Moment hierarchy for the spin-1/2 Heisenberg model on a bond-depleted dice lattice, J = (1, 0.3, 0.3)

Spins 1/2 sit on an infinite dice lattice with 1/6 of its bonds removed. Its 2D cell has six sites (A, B, C1, C2, D1, D2), and D1(1,0) is D1 shifted by (1,0) cells. Each cell's ten bonds form three symmetry classes:
class 1, J₁ = 1: A–D1, A–D1(1,0), A–D2, A–D2(1,0) (making one-dimensional strands)
class 2, J₂ = 0.3: B–C1, B–C1(1,0), B–C2, B–C2(1,0) (making one-dimensional strands)
class 3, J₃ = 0.3: A–C1, A–C2(0,−1) (making three-site paths)
H = Σ J Sᵢ·Sⱼ counts each bond once, with ħ = 1. Bound the ground-state energy per site, e.

Bounds and proved ranges are rounded outwards (lower ends down, upper ends up), and a tiny safety margin can shift even round values. Gaps and percentages come from the printed numbers.

Let c₁, c₂, c₃ be the means of ⟨S·S⟩ over each class. Then e = (2/3)c₁ + 0.2 c₂ + 0.1 c₃. Squares give a first bound. Their four-spin terms cancel by S×S = iS, and an unbonded pair is given its extreme S·S.
Let S be A's spin, and L₁ the sum over D1, D1(1,0), D2, D2(1,0) and L₃ the sum over C1, C2(0,−1). For U = −3.2 S − 0.5 L₁ − 0.1 L₃ + iS×(L₁ + 0.3 L₃) and V = 1.6 + S·(L₁ + 0.3 L₃),
  0 ≤ U†·U + V² = 10.24 + 10.8 S·L₁ + 3.37 S·L₃ + L₁² + 0.55 L₁·L₃ + 0.0775 L₃².
On average S·L₁ = 4c₁, S·L₃ = 2c₃, L₁² ≤ 6, L₁·L₃ ≤ 2 and L₃² ≤ 2, so 43.2 c₁ + 6.74 c₃ ≥ −17.495.
Let S be B's spin, and L₂ the sum over C1, C1(1,0), C2, C2(1,0). For U = −3S − 0.5 L₂ + iS×L₂ and V = 1.5 + S·L₂,
  0 ≤ U†·U + V² = 9 + 10S·L₂ + L₂².
On average S·L₂ = 4c₂ and L₂² ≤ 6, so 40c₂ ≥ −15.
Multiplying by 0.01543 and 0.005 and adding gives e ≥ −0.34495 + R, with the remainder R = 0.0001 c₁ − 0.004 c₃ (rounded away from zero). Since c₁ ≥ −3/4 and c₃ ≤ 1/4, R ≥ −0.00108. So e ≥ −0.3461.

Any state bounds e from above. These repeat a unit along the given cell vectors, perhaps with commuting or disjoint gates on top, so that interval arithmetic can evaluate them on the infinite lattice.
optimized unit | repeated by | e ≤
six unentangled spins | (1,0) (0,1) | −0.2416
six spins with 10 commuting gates exp(−iθSᶻSᶻ), one a bond, in local axes | (1,0) (0,1) | −0.3194
two 12-site clusters | (3,−1) (1,1) | −0.3176
one 16-site and one 8-site cluster joined by three 4-site gates | (4,0) (0,1) | −0.3280

The matrix ⟨P†Q⟩ over any list of operators is positive semidefinite in every state. A ground state averaged over symmetries keeps its energy, so entries can be equated under translations and 4 point operations, and many vanish or coincide by spin symmetries and time reversal. Optimizing over the remaining entries, or moments, is a semidefinite program, whose dual certificate is verified in interval arithmetic. Lists are centred on A, B, C1 and D1, with 1 included, and reach is the sum of an operator's sites' distances from the centre, in bonds. For example, with A, D1, C1 as sites 0 to 2, the matrix's real part, summed over components, includes
P \ Q | S₀ | S₁ | S₂ | iS₀×S₁ | iS₀×S₂
S₀ | 3/4 | c₁ | c₃ | −c₁ | −c₃
S₁ | c₁ | 3/4 | ⟨S₁·S₂⟩ | c₁ | 0
S₂ | c₃ | ⟨S₁·S₂⟩ | 3/4 | 0 | c₃
iS₀×S₁ | −c₁ | c₁ | 0 | 3/8 − (1/2)c₁ | (1/2)⟨S₁·S₂⟩
iS₀×S₂ | −c₃ | 0 | c₃ | (1/2)⟨S₁·S₂⟩ | 3/8 − (1/2)c₃

rung | operators added (how many at each centre) | moments | e ≥ | relative gap to −0.3280 | uncertified c₁, c₂, c₃ | seconds
1 | Sᵢ to reach 1 (7+5+4+3) | 15 | −0.7251 | 121% | −0.75, −0.75, −0.75 | <0.1
2 | Sᵢ to reach 3 (27+31+23+20) | 95 | −0.7251 | 121% | −0.75, −0.75, −0.75 | <0.1
3 | Sᵢ·Sⱼ on bonds to reach 3 (14+12+14+12) | 146 | −0.4723 | 44% | −0.50, −0.50, −0.41 | <0.1
4 | Sᵢ×Sⱼ on bonds to reach 5 (34+36+29+24) | 442 | −0.3569 | 8.8% | −0.39, −0.38, −0.23 | 0.3
5 | rank-2 SᵢSⱼ on bonds to reach 3 (14+12+14+12) | 442 | −0.3569 | 8.8% | −0.39, −0.38, −0.23 | 0.4
6 | products of spins two steps apart to reach 2 (63+36+39+30) | 1104 | −0.3365 | 2.6% | −0.36, −0.37, −0.20 | 2
7 | three-spin products to reach 2 (60+24+12+4) | 1220 | −0.3351 | 2.2% | −0.36, −0.37, −0.20 | 2
8 | Sᵢ·Sⱼ on bonds to reach 7 (52+60+60+48); rank-2 SᵢSⱼ on bonds to reach 5 (34+36+29+24); three-spin products to reach 5 (108+80+124+128) | 4473 | −0.3341 | 1.9% | −0.36, −0.36, −0.20 | 42
Rank 2 is the symmetric traceless part of the tensor product, and pairs two steps apart get all three products. Three-spin products live on connected triples, as Sᵢ(Sⱼ·Sₖ) and Sᵢ·(Sⱼ×Sₖ). The levels of a four-arm star require 4c₁ ≥ −1.5, but rungs 1, 2, 3, 4 and 5 have −3.00, −3.00, −2.00, −1.56 and −1.56. Rung 6 has −1.44.

Starting from rung 7's −0.3351, each group of operators is either dropped or extended by one shell, and the extensions' gains were used to choose rung 8:
operators | e ≥ if dropped | next reach (how many) | moments | e ≥ if extended
Sᵢ | −0.3386 | 4 (39+43+47+36) | 1608 | −0.3350
Sᵢ·Sⱼ on bonds | −0.3351 | 5 (34+36+29+24) | 1464 | −0.3351
Sᵢ×Sⱼ on bonds | −0.3409 | 7 (52+60+60+48) | 1868 | −0.3347
rank-2 SᵢSⱼ on bonds | −0.3351 | 5 (34+36+29+24) | 1464 | −0.3351
products of spins two steps apart | −0.3362 | 4 (159+138+135+126) | 2896 | −0.3347
three-spin products | −0.3365 | 3 (92+56+56+44) | 1447 | −0.3344
Dropping Sᵢ×Sⱼ on bonds costs most, 0.0058 or 82% of that rung's gap. Of the extensions that were run, that of three-spin products gains most, 0.0007 or 9.9% of that rung's gap. Adding Sᵢ·Sⱼ on bonds gained 0.2528 at first, but none of that is lost by dropping them now.

Rung 8 raises the −0.3461 worked out above to −0.3341, with a separate certificate that isn't printed. So −0.3341 ≤ e ≤ −0.3280, which is 0.0864 to 0.0925 below the unentangled state's −0.2416. Quantum Monte Carlo on 960 sites at temperature 1/40 gives an uncertified −0.3302 ± 0.0001, 64% of the way from the lower bound to the upper. Minimizing and maximizing a mean under rung 7 and e ≤ −0.3280 bounds it too.
symmetry-averaged mean | rung 8, uncertified | best trial state | proved range
c₁ | −0.362 | −0.360 | −0.368 to −0.340
c₂ | −0.364 | −0.359 | −0.368 to −0.324
c₃ | −0.198 | −0.159 | −0.291 to −0.091
S·S on A–B (2 steps) | 0.141 | not run | −0.001 to 0.211
S·S on A–A(1,0) (2 steps) | 0.198 | not run | 0.115 to 0.238
S·S on A–C2 (3 steps) | −0.157 | not run | −0.282 to 0.084
S·S on A–C1(1,0) (3 steps) | −0.163 | not run | not run
S·S on A–A(0,1) (4 steps) | 0.149 | not run | not run

At other values of J₂, rung 7 and a state with commuting gates, its repeating unit and angles chosen afresh for each row, give these bounds, beside the rung's uncertified means:
J₂ | e ≥ | e ≤ | relative gap | c₁ | c₂ | c₃ | S·S on A–B
−0.3 | −0.3129 | −0.3027 | 3.4% | −0.36 | 0.25 | −0.21 | −0.17
−0.1 | −0.2797 | −0.2695 | 3.8% | −0.36 | 0.25 | −0.22 | −0.17
0.1 | −0.2865 | −0.2739 | 4.6% | −0.36 | −0.36 | −0.21 | 0.16
0.5 | −0.3840 | −0.3653 | 5.1% | −0.36 | −0.37 | −0.20 | 0.14
0.7 | −0.4329 | −0.4113 | 5.3% | −0.36 | −0.37 | −0.19 | 0.13
1.1 | −0.5308 | −0.5034 | 5.4% | −0.36 | −0.37 | −0.19 | 0.13